When does the finite-range well (2 − 3r)² first bind in the s wave? Pointwise and averaged bounds

Take H = −∇² − g v(r) (ħ = 1, mass ½) in the continuum in three dimensions, with v(r) = (2 − 3r)² for r < 1 and v = 0 beyond. Bound states with ℓ = 0 appear at g = g₁, g₂, …. Write the radial function at zero energy as f, and bound g₁ by iterating from f₀ = 1. Compare the start 1 − r/2, and the case of ℓ = 1.

Bounds are rounded outwards (lower ones down, upper ones up), and Temple's parameter ρ is rounded down. Errors and gaps come from the printed numbers.

Let h = Gf be the bounded solution of −h″ − 2h′/r = v f on r ≤ 1 with h′(1) = −h(1), which joins on to the radial function 1/r outside. G has a positive kernel and eigenvalues 1/gⱼ, so g₁ lies between the extremes of f/Gf for any positive f (Collatz–Wielandt). Put fₙ₊₁ = Gfₙ.

v f₀ = 4 − 12r + 9r²
f₁ = 1/4 − 2r²/3 + r³ − 9r⁴/20
f₀/f₁ has its minimum 1/(1/4) = 4 at r = 0, and has its maximum 1/(2/15) = 15/2 = 7.5 at r = 1.
v f₁ = 1 − 3r − 5r²/12 + 12r³ − 99r⁴/5 + 72r⁵/5 − 81r⁶/20
f₂ = 157/3360 − r²/6 + r³/4 + r⁴/48 − 2r⁵/5 + 33r⁶/70 − 9r⁷/35 + 9r⁸/160
f₁/f₂ has its minimum (1/4)/(157/3360) = 840/157 ≈ 5.3503 at r = 0, and has its maximum (2/15)/(3/140) = 56/9 ≈ 6.2222 at r = 1.
v f₂ = 157/840 − 157r/280 − 827r²/3360 + 3r³ − 53r⁴/12 + 2r⁵/5 + 3849r⁶/560 − 72r⁷/7 + 423r⁸/56 − 837r⁹/280 + 81r¹⁰/160
f₃ = 3607/443520 − 157r²/5040 + 157r³/3360 + 827r⁴/67200 − r⁵/10 + 53r⁶/504 − r⁷/140 − 1283r⁸/13440 + 4r⁹/35 − 423r¹⁰/6160 + 279r¹¹/12320 − 27r¹²/8320
f₂/f₃ has its minimum (157/3360)/(3607/443520) = 20724/3607 ≈ 5.7455 at r = 0, and has its maximum (3/140)/(6463/1801800) = 38610/6463 ≈ 5.9740 at r = 1. Then f₄ is found in the same way, but not written out.

G is symmetric, so aᵢ₊ⱼ = ∫₀¹ r² v fᵢ fⱼ dr depends only on i + j, and each aₖ/aₖ₊₁ is a Rayleigh quotient above g₁.
a₀ = 4/3 − 3 + 9/5 = 2/15 ≈ 0.1333333
a₁ = 1/3 − 3/4 − 1/12 + 2 − 99/35 + 9/5 − 9/20 = 3/140 ≈ 0.02142857, a₀/a₁ = 56/9 ≈ 6.222222
a₂ = 6463/1801800 ≈ 0.003586969, a₁/a₂ = 38610/6463 ≈ 5.974006
a₃ ≈ 0.0006067855, a₂/a₃ = 55374984/9367447 ≈ 5.911428
a₄ ≈ 0.0001029239, a₃/a₄ ≈ 5.895477

Temple's inequality needs a number ρ ≤ g₂. Here Tr G = ∫₀¹ r v dr = 1/4 = 0.25, so g₁ ≤ a₁/a₂ ≤ 5.975 gives g₂ ≥ 1/(1/4 − 1/5.975) ≥ 12.1. With ρ = 12.1, g₁ ≥ (ρaₖ₊₁ − aₖ)/(ρaₖ₊₂ − aₖ₊₁) if the numerator is positive, and k = 0 gives about 0.125952/0.0219737. The row for fₙ gives the extremes of fₙ₋₁/fₙ, and then Temple's lower and Rayleigh's upper bound from the unrounded moments up to a₂ₙ, each pair with its relative gap.

iterate | least ratio | greatest | gap/g₁ | Temple | Rayleigh | gap/g₁
f₁ | 4.00 | 7.50 | 59% | 5.73 | 5.975 | 4.2%
f₂ | 5.35 | 6.23 | 15% | 5.8803 | 5.8955 | 0.26%
f₃ | 5.74 | 5.975 | 4.0% | 5.88937 | 5.89037 | 0.017%
f₄ | 5.852 | 5.912 | 1.0% | 5.889965 | 5.890031 | 0.0011%

A validated node count gives 5.8900069 < g₁ < 5.8900070, and g₂ ≈ 23.05. Measured from the middle of that interval, the last step divided the least ratio's error by 3.9 and Rayleigh's by 15. Knowing g₂ ≥ 23 would raise Temple's bound at f₂ to 5.889978, and cut its error from 0.16% to 0.00049%.

Starting instead from f₀ = 1 − r/2:
v f₀ = 4 − 14r + 15r² − 9r³/2
f₁ = 11/60 − 2r²/3 + 7r³/6 − 3r⁴/4 + 3r⁵/20
f₀/f₁ has an interior minimum just above 5.34 at r ≈ 0.090, and has an interior maximum just below 6.4 at r ≈ 0.65.
v f₁ = 11/15 − 11r/5 − 61r²/60 + 38r³/3 − 23r⁴ + 201r⁵/10 − 171r⁶/20 + 27r⁷/20
f₂ = 107/3360 − 11r²/90 + 11r³/60 + 61r⁴/1200 − 19r⁵/45 + 23r⁶/42 − 201r⁷/560 + 19r⁸/160 − 3r⁹/200
f₁/f₂ has its minimum (11/60)/(107/3360) = 616/107 ≈ 5.7570 at r = 0, and has its maximum (1/12)/(353/25200) = 2100/353 ≈ 5.9490 at r = 1.
a₀ = 4/3 − 4 + 22/5 − 2 + 9/28 = 23/420 ≈ 0.05476190
a₁ = 11/45 − 77/120 + 1/60 + 527/240 − 88/21 + 79/20 − 31/15 + 9/16 − 27/440 = 257/27720 ≈ 0.009271284, a₀/a₁ = 1518/257 ≈ 5.906615
a₂ = 72887/46332000 ≈ 0.001573146, a₁/a₂ = 3006900/510209 ≈ 5.893467
So a₁/a₂ gives g₁ ≤ 5.8935, an error of 0.059% instead of 1.4%, and f₁/f₂ lies between 5.75 and 5.950, a gap of 3.4% instead of 15%.

For ℓ = 1, the radial function is r f, −h″ − 4h′/r = v f with h′(1) = −3h(1), and aᵢ₊ⱼ = ∫₀¹ r⁴ v fᵢ fⱼ dr. From f₀ = 1:
v f₀ = 4 − 12r + 9r²
f₁ = 1/12 − 2r²/5 + 2r³/3 − 9r⁴/28
f₀/f₁ has its minimum 1/(1/12) = 12 at r = 0, and has its maximum 1/(1/35) = 35 at r = 1.
v f₁ = 1/3 − r − 17r²/20 + 112r³/15 − 451r⁴/35 + 69r⁵/7 − 81r⁶/28
f₂ = 1541/352800 − r²/30 + r³/18 + 17r⁴/560 − 14r⁵/75 + 451r⁶/1890 − 69r⁷/490 + 81r⁸/2464
f₁/f₂ has its minimum (1/12)/(1541/352800) = 29400/1541 ≈ 19.079 at r = 0, and has its maximum (1/35)/(2/2079) = 297/10 = 29.7 at r = 1.
a₀ = 4/5 − 2 + 9/7 = 3/35 ≈ 0.08571429
a₁ = 1/15 − 1/6 − 17/140 + 14/15 − 451/315 + 69/70 − 81/308 = 2/693 ≈ 0.002886003, a₀/a₁ = 297/10 = 29.7
a₂ = 16568/165540375 ≈ 0.0001000843, a₁/a₂ = 238875/8284 ≈ 28.83571
a₃ ≈ 3.52211504×10⁻⁶, a₂/a₃ = 42811712/1506607 ≈ 28.41598
a₄ ≈ 1.24980946×10⁻⁷, a₃/a₄ ≈ 28.18122
Tr G² = 79/44100 ≈ 0.0017914 and g₁ ≤ a₁/a₂ ≤ 28.84 allow ρ = 41.2. Temple's quotient at f₂ is about 0.0000450268/(1.62710×10⁻⁶), so the moments give 27.67 ≤ g₁ ≤ 28.19, while f₁/f₂ lies between 19.0 and 29.7. These gaps are 1.9% and 38% of the node count's g₁ ≈ 27.88.